Anticommutation bounds for Ising bonds with mixed axes in a field on a 13-site fragment of the kagome lattice

With Pauli matrices X, Y, Z on 13 sites, H is the sum of
XᵢXⱼ on i–j = 1–2, 1–4, 2–4, 3–6, 4–8, 4–9, 5–11
ZᵢZⱼ on i–j = 3–7, 5–10, 6–7, 7–8, 7–12, 8–9, 8–12, 9–10, 9–13, 10–11, 10–13
−Zᵢ on every site
Bound its lowest eigenvalue E₀.

Bounds, including those on the stars' eigenvalues, are rounded outwards (lower ones down, upper ones up). Percentages come from the printed bounds.

The 31 terms alone give E₀ ≥ −31×1 = −31. If strings P anticommute in pairs, (Σ cP)² = Σ c². Split H into such groups, and add up their minima:
  X₁X₂ − Z₂ ≥ −√2
  X₁X₄ − Z₁ ≥ −√2
  X₂X₄ − Z₄ ≥ −√2
  X₃X₆ + Z₃Z₇ ≥ −√2
  X₄X₈ + Z₇Z₈ ≥ −√2
  X₄X₉ + Z₉Z₁₀ ≥ −√2
  X₅X₁₁ + Z₅Z₁₀ ≥ −√2
  the 17 terms left, one by one, ≥ −17
So E₀ ≥ −7×√2 − 17×1 ≥ −26.900.

Halving some terms between two groups does better:
  X₁X₂ − Z₁ ≥ −√2
  X₁X₄ − Z₄ ≥ −√2
  X₂X₄ − Z₂ ≥ −√2
  0.5X₃X₆ + Z₆Z₇ ≥ −√1.25
  0.5X₃X₆ − Z₃ ≥ −√1.25
  0.5X₄X₈ + Z₇Z₈ ≥ −√1.25
  0.5X₄X₈ + Z₈Z₉ ≥ −√1.25
  0.5X₄X₉ + Z₉Z₁₃ ≥ −√1.25
  0.5X₄X₉ − Z₉ ≥ −√1.25
  0.5X₅X₁₁ + Z₅Z₁₀ ≥ −√1.25
  0.5X₅X₁₁ + Z₁₀Z₁₁ ≥ −√1.25
  the 13 terms left, one by one, ≥ −13
So E₀ ≥ −3×√2 − 8×√1.25 − 13×1 ≥ −26.187.

Or split H into stars, each with the field on a site and half of each of its bonds. Their lowest eigenvalues are at least −1.415 for {1,2}, −1.582 for {3,5,6,11}, −2.237 for {4}, −3 for {7,10}, −2.55 for {8,9} and −2 for {12,13}, so E₀ ≥ −26.495.

From above, take a stabilizer state with Z₁ = Z₂ = Z₃ = Z₄ = Z₅ = Z₆ = Z₈ = Z₁₁ = Z₁₂ = Z₁₃ = +1 and Z₃Z₇ = Z₅Z₁₀ = Z₈Z₉ = −1. Then Z₆Z₇ = Z₃Z₇·Z₃·Z₆ = −1, Z₇Z₈ = Z₃Z₇·Z₃·Z₈ = −1, Z₇Z₁₂ = Z₃Z₇·Z₃·Z₁₂ = −1, Z₉Z₁₃ = Z₈Z₉·Z₈·Z₁₃ = −1, Z₁₀Z₁₁ = Z₅Z₁₀·Z₅·Z₁₁ = −1, Z₁₀Z₁₃ = Z₅Z₁₀·Z₅·Z₁₃ = −1, Z₈Z₁₂ = Z₈·Z₁₂ = +1 (frustrated), Z₉Z₁₀ = Z₅Z₁₀·Z₈Z₉·Z₅·Z₈ = +1 (frustrated), Z₇ = Z₃Z₇·Z₃ = −1 (frustrated), Z₉ = Z₈Z₉·Z₈ = −1 (frustrated) and Z₁₀ = Z₅Z₁₀·Z₅ = −1 (frustrated). The other 7 terms average 0, as each anticommutes with one of these (X₁X₂ with Z₁, X₁X₄ with Z₁, X₂X₄ with Z₂, X₃X₆ with Z₃, X₄X₈ with Z₄, X₄X₉ with Z₄, X₅X₁₁ with Z₅). So E₀ ≤ −19×1 + 5×1 = −14.

A Lanczos vector on 8192 states certifies E₀ ≤ −15.74865. Relative to that upper bound, the groups are 66% off, the stars 68% and the stabilizer state 11%. A moment bound minimizes ⟨H⟩ requiring only ⟨O†O⟩ ≥ 0, for O in the span of 1 and:
  the 39 single Paulis (45 moments after symmetry): E₀ ≥ −17.872, 13% off
  the 31 terms, knowing only which anticommute (Lovász): E₀ ≥ −25.769, 64% off
  the terms, with their true products (141 moments): E₀ ≥ −15.987, 1.5% off
  + all strings on a site or bond (381 moments, 0.3 s): E₀ ≥ −15.74866, <0.001% off
  + products of touching terms (515 moments, 0.5 s): E₀ ≥ −15.74866, <0.001% off
  + products of any two terms (2896 moments, 56 s): E₀ ≥ −15.74866, <0.001% off

Uncertified means of each type of term:
term | Lovász | last relaxation | a ground state
XX | −0.451 | −0.408 | −0.408
ZZ | −0.972 | −0.580 | −0.580
Z | 0.917 | 0.501 | 0.501